Band bottom of a rhombohedral array of antidots with space group R3̄m

A particle in the infinite continuum has H = −∇²/(4π²) + V. The cell is spanned by two unit vectors 120° apart and a perpendicular one of length 2, with extra translations (2/3, 1/3, 1/3) and (1/3, 2/3, 2/3). With centres in fractional coordinates, V = 3 in balls of radius 0.23 centred at (0, 0, 0.2) and (0, 0, 0.8); and V = 0 elsewhere. Bound its least energy E₀.

Bounds are rounded outwards (lower ones down, upper ones up), and each term in a sum's upper bound is rounded up. Percentage widths come from the printed numbers.

The balls fill f = 6×(4π/3)×0.23³/(2×√3/2) ≈ 0.176548 of the cell. So ⟨V⟩ ≈ 0.52964, its variance is σ² ≈ 1.3084, and 0 ≤ E₀ ≤ 0.530. Wave vectors are listed in the reciprocal basis, so exp(2πi G·r) is periodic for integers G = (h, j, l) with j + l − h divisible by 3, and |G|² = (4/3)[h² + hj + j² + 0.1875l²]. The ground state is periodic, and every wave but the constant has kinetic energy t = |G|² ≥ 19/12. Temple's bound is ⟨V⟩ − σ²/(19/12 − ⟨V⟩) ≥ −0.72, no better than min V. Capping all those t at 19/12 lowers H to 19/12 + V minus 19/12 times the projector on the constant. So E is a lower bound if 19/12 + V − E is positive, with harmonic mean at least 19/12. At E = 0.19 that mean is 1/(0.176548/(19/12 + 2.81) + 0.823452/(19/12 − 0.19)) ≈ 1.5843.

The Fourier coefficients are V(G) = V f F S, where F = 3(sin x − x cos x)/x³ at x = 2π|G| × radius, and S is the mean of exp(−2πi G·r) over the centres. Let w sum |V(G)|² over a set of equivalent G, so that by Parseval the w total σ². Off the constant, H ≥ t, so by the Schur complement any E below 19/12 with Σ w/(t − E) ≤ ⟨V⟩ − E is a lower bound. Try E = 0.11, with F and w calculated from unrounded values:

G | count | t | x | F | S | w | w/(t − 0.11) ≤
(1, 0, 1) | 6 | 19/12 | 1.82 | 0.706 | 0.309 | 0.08013 | 0.0544
(0, 0, 3) | 2 | 2.25 | 2.17 | 0.602 | −0.809 | 0.1333 | 0.0623
(0, 1, 2) | 6 | 7/3 | 2.21 | 0.590 | −0.809 | 0.3838 | 0.1727
(1, 1, 0) | 6 | 4 | 2.89 | 0.379 | 1 | 0.2414 | 0.0621
(1, 0, 4) | 6 | 16/3 | 3.34 | 0.248 | 0.309 | 0.009925 | 0.0020
(0, 2, 1) | 6 | 67/12 | 3.41 | 0.227 | 0.309 | 0.00831 | 0.0016
(1, 1, 3) | 12 | 6.25 | 3.61 | 0.176 | −0.809 | 0.06818 | 0.0112
(2, 0, 2) | 6 | 19/3 | 3.64 | 0.170 | −0.809 | 0.0318 | 0.0052

The remaining 0.3516, or 27% of σ², has t ≥ 91/12 and adds at most 0.0471. The total, 0.4186, is under ⟨V⟩ − E ≥ 0.4196, so E₀ ≥ 0.11, which is worse than 0.19.

Now keep all waves below t = Λ, and write [g] for a function's matrix in them. Schur's bound subtracts ([V²] − [V]²)/(Λ − E) from [V]. Capping the kinetic energy at Λ replaces [V] by [1/(Λ + V − E)]⁻¹ − Λ + E, since a positive g is at least [1/g]⁻¹. Either way, E is a lower bound if t plus that matrix has no eigenvalue below E.

waves | Λ | Ritz (upper) | Schur | capped | width/(⟨V⟩ − E₀) | time
1 | 19/12 | 0.53 | −0.21 | 0.19 | 151% | 4 ms
15 | 4 | 0.335 | 0.242 | 0.271 | 29% | 6 ms
51 | 91/12 | 0.312 | 0.281 | 0.288 | 11% | 10 ms
155 | 16 | 0.3079 | 0.2983 | 0.2992 | 3.9% | 40 ms
391 | 30.25 | 0.3059 | 0.3021 | 0.3023 | 1.6% | 0.3 s
999 | 667/12 | 0.3051 | 0.3036 | 0.3036 | 0.67% | 3.3 s

So 0.3036 ≤ E₀ ≤ 0.3051. The table's percentages take ⟨V⟩ − E₀ as 0.22454. From 155 waves on, the width falls about as Λ^−1.4. The Ritz state has kinetic energy 0.13, and 5.8% of its weight in the balls, which fill 18%.

Second-order perturbation theory has Σw/t ≈ 0.0506 + 0.0592 + 0.1645 + 0.0604 + 0.0019 + 0.0015 + 0.0109 + 0.0050, plus at most 0.0464. Its energy, in [0.129, 0.176], is provably too low.

At other strengths:

V scaled by | ⟨V⟩ | capped, one wave | E₀ from 391 waves
−1 | −0.530 | −1.867 | [−1.109, −1.098]
0.25 | 0.132 | 0.093 | [0.1121, 0.1126]
1 | 0.530 | 0.190 | [0.3023, 0.3059]
4 | 2.119 | 0.251 | [0.524, 0.546]